Spectral gap of a quantum graph with seven vertices and 15 wires

The wires are AB, AE, BC, BE, BF, CG, DF, EF of length 1; AD, AF, AG, CD, CF, DE, EG of length 2. The Hamiltonian is −d²/dx², with ψ continuous and outgoing slopes that add up to zero at each vertex, so λ₁ = 0. Bound the gap λ₂. Which wire's length matters most?

Bounds are rounded outwards (lower ones down, upper ones up). Percentages and ratios come from the printed bounds.

No single cut disconnects the graph, so rearrangement compares it with a ring of the same length 22: λ₂ ≥ π²/121 ≥ 0.0815.

From above, take ψ linear on each wire, with A = 0, B = 0, C = 4, D = −8, E = −1, F = −4, G = 12.

wire | ℓ | ∫ψ′² | ∫ψ | ∫ψ²
AB | 1 | 0 | 0 | 0
AD | 2 | 32 | −8 | 128/3
AE | 1 | 1 | −1/2 | 1/3
AF | 2 | 8 | −4 | 32/3
AG | 2 | 72 | 12 | 96
BC | 1 | 16 | 2 | 16/3
BE | 1 | 1 | −1/2 | 1/3
BF | 1 | 16 | −2 | 16/3
CD | 2 | 72 | −4 | 32
CF | 2 | 32 | 0 | 32/3
CG | 1 | 64 | 8 | 208/3
DE | 2 | 49/2 | −9 | 146/3
DF | 1 | 16 | −6 | 112/3
EF | 1 | 9 | −5/2 | 7
EG | 2 | 169/2 | 11 | 266/3
all | 22 | 448 | −7/2 | 1363/3

With its mean removed, λ₂ ≤ 448/(1363/3 − (−7/2)²/22) = 118272/119797 ≤ 0.9873.

On all such functions, ∫ψ′² − 0.96∫ψ² has the diagonal (0.94, 2.72, 1.08, 0.26, 1.76, 1.76, 0.4) and the off-diagonals −1.16 for ℓ = 1 and −0.82 for ℓ = 2. Of its pivots 0.940, 1.29, 0.036, −85.2, 3.33, 4.68, 0.076, one is negative, so these functions' gap exceeds 0.96. The rest of a general ψ vanishes at the vertices, adds its energy without a cross term, and costs at least π²/4. By Cauchy–Schwarz, 1/λ₂ ≤ 1/0.96 + 4/π², so λ₂ ≥ 0.6911. Dividing the wires into equal elements, the same two arguments give:

length | nodes | lower | upper | width/upper | time
1 | 14 | 0.788 | 0.857 | 8.1% | 1 ms
1/2 | 36 | 0.798 | 0.816 | 2.2% | 2 ms
1/4 | 80 | 0.8011 | 0.8052 | 0.51% | 4 ms
1/8 | 168 | 0.8016 | 0.8027 | 0.14% | 20 ms

On a wire of length ℓ, a solution of energy k² is fixed by its end values, which allows an exact count. The number of levels below k² is Σ⌊kℓ/π⌋ plus the number of negative Gaussian pivots of the vertex matrix with diagonal Σ cot kℓ and off-diagonals −1/sin kℓ.

Here every kℓ is below π, so only the pivots count.

k | pivots, A to G | count
0.89545 | 0.931, 1.44, 0.015, −353, 3.29, 4.89, 4.2×10⁻⁵ | 1
0.89546 | 0.931, 1.44, 0.015, −359, 3.29, 4.89, −5.3×10⁻⁵ | 2

The count alone gives 0.801830 ≤ λ₂ ≤ 0.801849, and its lower bound is 9.8 times the first one.

Shortening a wire cannot lower λ₂. Here each in turn loses a length of 1/2.

wire | trial ψ at its vertices | new λ₂ ≥ | new λ₂ ≤ | change of midpoint
EG | −1, 12 | 0.88611 | 0.88612 | +11%
AG | 0, 12 | 0.88836 | 0.88837 | +11%
CD | 4, −8 | 0.84005 | 0.84006 | +4.8%
AD | 0, −8 | 0.83635 | 0.83636 | +4.3%
CF | 4, −4 | 0.81209 | 0.81210 | +1.3%
CG | 4, 12 | 0.90658 | 0.90659 | +13%
DE | −8, −1 | 0.83651 | 0.83652 | +4.3%
AF | 0, −4 | 0.80852 | 0.80853 | +0.83%
BC | 0, 4 | 0.80817 | 0.80818 | +0.79%
BF | 0, −4 | 0.81537 | 0.81538 | +1.7%
DF | −8, −4 | 0.83745 | 0.83746 | +4.4%
EF | −1, −4 | 0.81429 | 0.81431 | +1.6%
AE | 0, −1 | 0.80198 | 0.80199 | +0.02%
BE | 0, −1 | 0.80184 | 0.80185 | unresolved
AB | 0, 0 | 0.80200 | 0.80201 | +0.02%

Among these, the largest rise is 13%, for CG.